CH₃⁸⁺ as an irregular planar cluster: a lower bound from the local energy, built term by term

An electron moves around these fixed nuclei, with positions (x, y, z) in bohr:
  1: charge 6 at (−0.01, 0, 0)
  2: charge 1 at (0.42, −0.04, 0)
  3: charge 1 at (0.73, 0.14, 0)
  4: charge 1 at (0.18, 0.34, 0)
E is the ground-state energy. In atomic units, without the constant repulsion between the nuclei, H = −∇²/2 + V, where V is the sum over the nuclei of −(charge)/(distance from the nucleus). Write Δ for ∇².
A variational calculation with many Gaussians gives E ≈ −24.258 (computed). The task is to prove a lower bound without a basis set.

Terms that are alike share a coefficient, and are written as sums:
  Σ is over all the nuclei
  Σ_A is over nucleus 1
  Σ_B is over nucleus 2
  Σ_C is over nucleus 3
  Σ_D is over nucleus 4
  Σ_L is over the pair (1, 4), 0.39 apart
  Σ_M is over the pair (1, 2), 0.43 apart
  Σ_N is over the pair (2, 4), 0.45 apart
Inside a sum, a is the electron's distance from the first nucleus and b from the second. So |∇a| = 1 and Δa = 2/a, and c = ∇a·∇b is the cosine of the angle between the directions to the two nuclei. Also r² = x² + y² + z².

The local energy of φ = exp(−S) is
  W = Hφ/φ = V + ΔS/2 − |∇S|²/2.
For any state ψ, integration by parts gives ⟨ψ|H − W|ψ⟩ = ∫|∇ψ − ψ∇φ/φ|²/2 ≥ 0, so E ≥ inf W (Barta's inequality). Here S must be finite inside the region. It may have cusps, but no kink across a surface, which would add a delta function to W. W is concave in the coefficients of S, so optimizing them is a convex problem with one constraint for each configuration, and only a few constraints are active. Adding a multiple of f to S changes W at the rate Δf/2 − ∇S·∇f. It can raise the best bound by at most its coefficient times the sum of these rates, weighted by the active constraints' Lagrange multipliers. Limits are for ε → 0⁺. Where W diverges, the constraint is that its leading coefficient is not negative, and the rates are those of that coefficient. The rates use the printed coefficients. Multipliers and optimized values are only computed. The multipliers add up to 1, apart from those where W diverges, and negligible ones are left out. “Proved” means that W ≥ the bound was verified for all configurations by interval arithmetic on boxes, with 1/r as a coordinate far away, and with each pole bounded through its coefficient. Proved bounds are rounded down, and the gaps and their percentages come from the bounds and E as printed.

Start with S = α Σ_A(a) + β Σ_B(a) + γ Σ_C(a) + δ Σ_D(a), a product of orbitals on all the nuclei. W's poles at the nuclei must not be negative, so α ≥ 6, β ≥ 1, γ ≥ 1 and δ ≥ 1. But far away all the ∇a are parallel, so |∇S|² tends to at least 81, and the best bound is only −81/2. S needs each cusp only near its own nucleus.

Each new term comes from a scan of simple ones, with additive constants sized from the variational calculation. Every candidate in turn is added, with all the coefficients roughly optimized, and one is picked by how close its bound comes to the computed E, with a penalty for a long formula. The other candidates shown are sampled afterwards, favouring those that gain, but leaving out any that beat it or nearly tie. Pairs of the candidates shown are tried too, though some may be skipped. A pair is kept only if it looks clearly better than those tried that include the term picked and have no tiny coefficient. The search also tries dropping a term that it added earlier, or changing any additive constant in it. These tries are reported only when they are adopted.

Round 1. About 400 candidates are tried for a term ηf, including these:
  f = ln(Σ_A(exp(−3a)) + Σ_B(exp(−3a)) + Σ_C(exp(−3a)) + 0.7 Σ_D(exp(−3a))).
  f = y²/√(0.1 + r²), Δf = −7y²/((0.1 + r²)√(0.1 + r²)) + 3r²y²/((0.1 + r²)²√(0.1 + r²)) + 2/√(0.1 + r²).
  f = 1/(0.01 + r²), Δf = 8r²/(0.01 + r²)³ − 6/(0.01 + r²)².
  f = Σ_M(1/(a² + b²)), Δf = Σ_M(−12/(a² + b²)² + 8a²/(a² + b²)³ + 8b²/(a² + b²)³ + 16abc/(a² + b²)³).
  f = √(0.1 + r²), Δf = 3/√(0.1 + r²) − r²/((0.1 + r²)√(0.1 + r²)).
  f = ln(5 Σ_A(exp(−5a)) + Σ_B(exp(−5a)) + Σ_C(exp(−5a)) + Σ_D(exp(−5a))).
  f = ln(Σ_A(exp(−6a)) + Σ_B(exp(−6a)) + 0.5 Σ_C(exp(−6a)) + Σ_D(exp(−6a))).
With all the coefficients optimized again:
  f | best η | bound
  ln(Σ_A(exp(−3a)) + Σ_B(exp(−3a)) + Σ_C(exp(−3a)) + 0.7 Σ_D(exp(−3a))) | −0.83 | −25.4
  y²/√(0.1 + r²) | no gain (meaning under about 1% of what is left to gain)
  1/(0.01 + r²) | no gain
  Σ_M(1/(a² + b²)) | no gain
  √(0.1 + r²) | −0.21 | −38.8
  ln(5 Σ_A(exp(−5a)) + Σ_B(exp(−5a)) + Σ_C(exp(−5a)) + Σ_D(exp(−5a))) | −0.41 | −24.8
  ln(Σ_A(exp(−6a)) + Σ_B(exp(−6a)) + 0.5 Σ_C(exp(−6a)) + Σ_D(exp(−6a))) | −0.21 | −25.1
Keep ln(5 Σ_A(exp(−5a)) + Σ_B(exp(−5a)) + Σ_C(exp(−5a)) + Σ_D(exp(−5a))), so that S = α Σ_A(a) + β Σ_B(a) + γ Σ_C(a) + δ Σ_D(a) + η ln(5 Σ_A(exp(−5a)) + Σ_B(exp(−5a)) + Σ_C(exp(−5a)) + Σ_D(exp(−5a))).
With η = −0.4, δ = 0.12, γ = 0.2, β = 0.02 and α = 4.22, E ≥ −24.82 is proved, which leaves a gap of 0.56 to the computed E.
At the optimum, the active constraints are:
  (1) (0.21, 0.1, 0.13), 0.27 from nuclei 1 and 4: multiplier 0.51
  (2) (−0.123, −0.043, 0), 0.12 from nucleus 1: multiplier 0.49

Round 2. About 390 candidates are tried for a term ζf, including these:
  f = Σ_M((a − b)²/(a + b)²), Δf = Σ_M(4(a − b)/(a(a + b)²) − 4(a − b)/(b(a + b)²) + 4(1 − c)/(a + b)² − 4(a − b)²/(a(a + b)³) − 4(a − b)²/(b(a + b)³) + 12(1 + c)(a − b)²/(a + b)⁴).
  f = ln(Σ(1/(0.1 + a)⁴)), for which, with m for the sum, ∇m = Σ((−4/(0.1 + a)⁵)∇a), Δm = Σ(20/(0.1 + a)⁶ − 8/(a(0.1 + a)⁵)) and Δf = Δm/m − |∇m|²/m².
  f = x/(0.05 + r²), Δf = 8r²x/(0.05 + r²)³ − 10x/(0.05 + r²)².
  f = ln(Σ_A(exp(−12a)) + Σ_B(exp(−12a)) + 5 Σ_C(exp(−12a)) + Σ_D(exp(−12a))).
With all the coefficients optimized again:
  f | rates at (1), (2) | weighted sum | best ζ | bound
  Σ_M((a − b)²/(a + b)²) | 8.0, 2.5 | 5.3 | 0.015 | −24.73
  ln(Σ(1/(0.1 + a)⁴)) | 36, 13 | 25 | 0.0043 | −24.70
  x/(0.05 + r²) | −31, 150 | 58 | 0.0051 | −24.58
  ln(Σ_A(exp(−12a)) + Σ_B(exp(−12a)) + 5 Σ_C(exp(−12a)) + Σ_D(exp(−12a))) | 32, −19 | 7.0 | 0.015 | −24.73
Keep x/(0.05 + r²), so that S = α Σ_A(a) + β Σ_B(a) + γ Σ_C(a) + δ Σ_D(a) + η ln(5 Σ_A(exp(−5a)) + Σ_B(exp(−5a)) + Σ_C(exp(−5a)) + Σ_D(exp(−5a))) + ζx/(0.05 + r²).
With ζ = 0.005, η = −0.37, δ = 0.14, γ = 0.16, β = 0.124 and α = 4.27, E ≥ −24.59 is proved, which leaves a gap of 0.33.
At the optimum, the active constraints are:
  (1) (0.024, −0.132, 0), 0.14 from nucleus 1: multiplier 0.44
  (2) (−0.09, 0.24, 0), 0.25 from nucleus 1: multiplier 0.36
  (3) (0.33, 0.24, 0), 0.18 from nucleus 4: multiplier 0.11
  (4) (−0.04, −0.04, 0), 0.050 from nucleus 1: multiplier 0.05
  (5) (0.15, 0.13, 0.16), 0.26 from nucleus 1: multiplier 0.04

Round 3. About 390 candidates are tried for a term κf, including these:
  f = Σ_L(ab/(0.5 + a + b)), Δf = Σ_L(2a/(b(0.5 + a + b)) + 2b/(a(0.5 + a + b)) + 2c/(0.5 + a + b) − 2a(2 + c)/(0.5 + a + b)² − 2b(2 + c)/(0.5 + a + b)² + 4ab(1 + c)/(0.5 + a + b)³).
  f = Σ_A(ln(0.5 + a)), Δf = Σ_A(2/(a(0.5 + a)) − 1/(0.5 + a)²).
  f = ln(Σ_A(exp(−12a)) + Σ_B(exp(−12a)) + 10 Σ_C(exp(−12a)) + Σ_D(exp(−12a))).
  f = Σ_L(a/(0.5 + b)), Δf = Σ_L(2/(a(0.5 + b)) − 2a/(b(0.5 + b)²) − 2c/(0.5 + b)² + 2a/(0.5 + b)³).
With all the coefficients optimized again:
  f | rates at (1), (2), (3), (4), (5) | weighted sum | best κ | bound
  Σ_L(ab/(0.5 + a + b)) | 0.23, −0.28, 0.68, 5.7, −0.031 | 0.36 | 0.36 | −24.50
  Σ_A(ln(0.5 + a)) | 0.63, −3.6, −3.7, 23, −3.1 | −0.40 | −0.055 | −24.56
  ln(Σ_A(exp(−12a)) + Σ_B(exp(−12a)) + 10 Σ_C(exp(−12a)) + Σ_D(exp(−12a))) | −7.8, 36, 24, −160, 33 | 5.5 | 0.0036 | −24.56
  Σ_L(a/(0.5 + b)) | 0.94, −3.3, −6.9, 14, −3.2 | −0.96 | −0.19 | −24.47
Keep Σ_L(a/(0.5 + b)), so that S = α Σ_A(a) + β Σ_B(a) + γ Σ_C(a) + δ Σ_D(a) + η ln(5 Σ_A(exp(−5a)) + Σ_B(exp(−5a)) + Σ_C(exp(−5a)) + Σ_D(exp(−5a))) + ζx/(0.05 + r²) + κ Σ_L(a/(0.5 + b)).
With κ = −0.19, ζ = 0.005, η = −0.35, δ = 0.115, γ = 0.172, β = 0.114 and α = 4.563, E ≥ −24.48 is proved, which leaves a gap of 0.22.
At the optimum, the active constraints are:
  (1) (−0.15, 0.2, 0), 0.24 from nucleus 1: multiplier 0.38
  (2) (0.12, −0.19, 0), 0.23 from nucleus 1: multiplier 0.33
  (3) (0.11, 0.09, 0.1), 0.18 from nucleus 1: multiplier 0.15
  (4) (0.41, 0.53, 0), 0.30 from nucleus 4: multiplier 0.07
  (5) (−0.036, −0.006, 0), 0.027 from nucleus 1: multiplier 0.05
  (6) (0.5, −0.03, 0), 0.081 from nucleus 2: multiplier 0.02

Round 4. About 390 candidates are tried for a term νf, including these:
  f = ln(2 Σ_A(exp(−8a)) + Σ_B(exp(−8a)) + Σ_C(exp(−8a)) + Σ_D(exp(−8a))).
  f = (x³ − 3xy²)/(0.01 + r²)³, Δf = −54x³/(0.01 + r²)⁴ + 162xy²/(0.01 + r²)⁴ + 48r²x³/(0.01 + r²)⁵ − 144r²xy²/(0.01 + r²)⁵.
  f = Σ_N(a/(a + b)), Δf = Σ_N(2/(a(a + b)) − 2(2 + c)/(a + b)² − 2a/(b(a + b)²) + 4a(1 + c)/(a + b)³).
  f = ln(1.5 Σ_A(exp(−12a)) + Σ_B(exp(−12a)) + Σ_C(exp(−12a)) + Σ_D(exp(−12a))).
With all the coefficients optimized again:
  f | rates at (1), (2), (3), (4), (5), (6) | weighted sum | best ν | bound
  ln(2 Σ_A(exp(−8a)) + Σ_B(exp(−8a)) + Σ_C(exp(−8a)) + Σ_D(exp(−8a))) | 20, 17, 6.9, 28, −240, −34 | 3.5 | 0.045 | −24.389
  (x³ − 3xy²)/(0.01 + r²)³ | −1200, 3200, 3500, −53, 74000, 120 | 4800 | 0.00000093 | −24.464
  Σ_N(a/(a + b)) | −1.6, 3.1, −1.9, 1.4, −0.71, 7.5 | 0.34 | no gain
  ln(1.5 Σ_A(exp(−12a)) + Σ_B(exp(−12a)) + Σ_C(exp(−12a)) + Σ_D(exp(−12a))) | 34, 33, 21, 41, −370, −62 | 10 | 0.013 | −24.421
Keep ln(2 Σ_A(exp(−8a)) + Σ_B(exp(−8a)) + Σ_C(exp(−8a)) + Σ_D(exp(−8a))), so that S = α Σ_A(a) + β Σ_B(a) + γ Σ_C(a) + δ Σ_D(a) + η ln(5 Σ_A(exp(−5a)) + Σ_B(exp(−5a)) + Σ_C(exp(−5a)) + Σ_D(exp(−5a))) + ζx/(0.05 + r²) + κ Σ_L(a/(0.5 + b)) + ν ln(2 Σ_A(exp(−8a)) + Σ_B(exp(−8a)) + Σ_C(exp(−8a)) + Σ_D(exp(−8a))).
With ν = 0.045, κ = −0.17, ζ = 0.005, η = −0.46, δ = 0.106, γ = 0.146, β = 0.12 and α = 4.368, E ≥ −24.395 is proved, which leaves a gap of 0.14.

So far, S = 4.368 Σ_A(a) + 0.12 Σ_B(a) + 0.146 Σ_C(a) + 0.106 Σ_D(a) − 0.46 ln(5 Σ_A(exp(−5a)) + Σ_B(exp(−5a)) + Σ_C(exp(−5a)) + Σ_D(exp(−5a))) + 0.005x/(0.05 + r²) − 0.17 Σ_L(a/(0.5 + b)) + 0.045 ln(2 Σ_A(exp(−8a)) + Σ_B(exp(−8a)) + Σ_C(exp(−8a)) + Σ_D(exp(−8a)))
gives E ≥ −24.395. The gap is 0.56% of the binding energy, −E.

The search went further. Those steps are left out, as each gained little or was not proved, but they did lead to a better bound. The best one proved is E ≥ −24.382, which leaves a gap of 0.12, and comes from
  S = 4.362 Σ_A(a) + 0.123 Σ_B(a) + 0.146 Σ_C(a) + 0.106 Σ_D(a) − 0.46 ln(5 Σ_A(exp(−5a)) + Σ_B(exp(−5a)) + Σ_C(exp(−5a)) + Σ_D(exp(−5a))) + 0.005x/(0.05 + r²) − 0.18 Σ_L(a/(0.5 + b)) + 0.04 ln(2 Σ_A(exp(−8a)) + Σ_B(exp(−8a)) + Σ_C(exp(−8a)) + Σ_D(exp(−8a))) + 0.005 ln(Σ(1/(0.02 + a²))).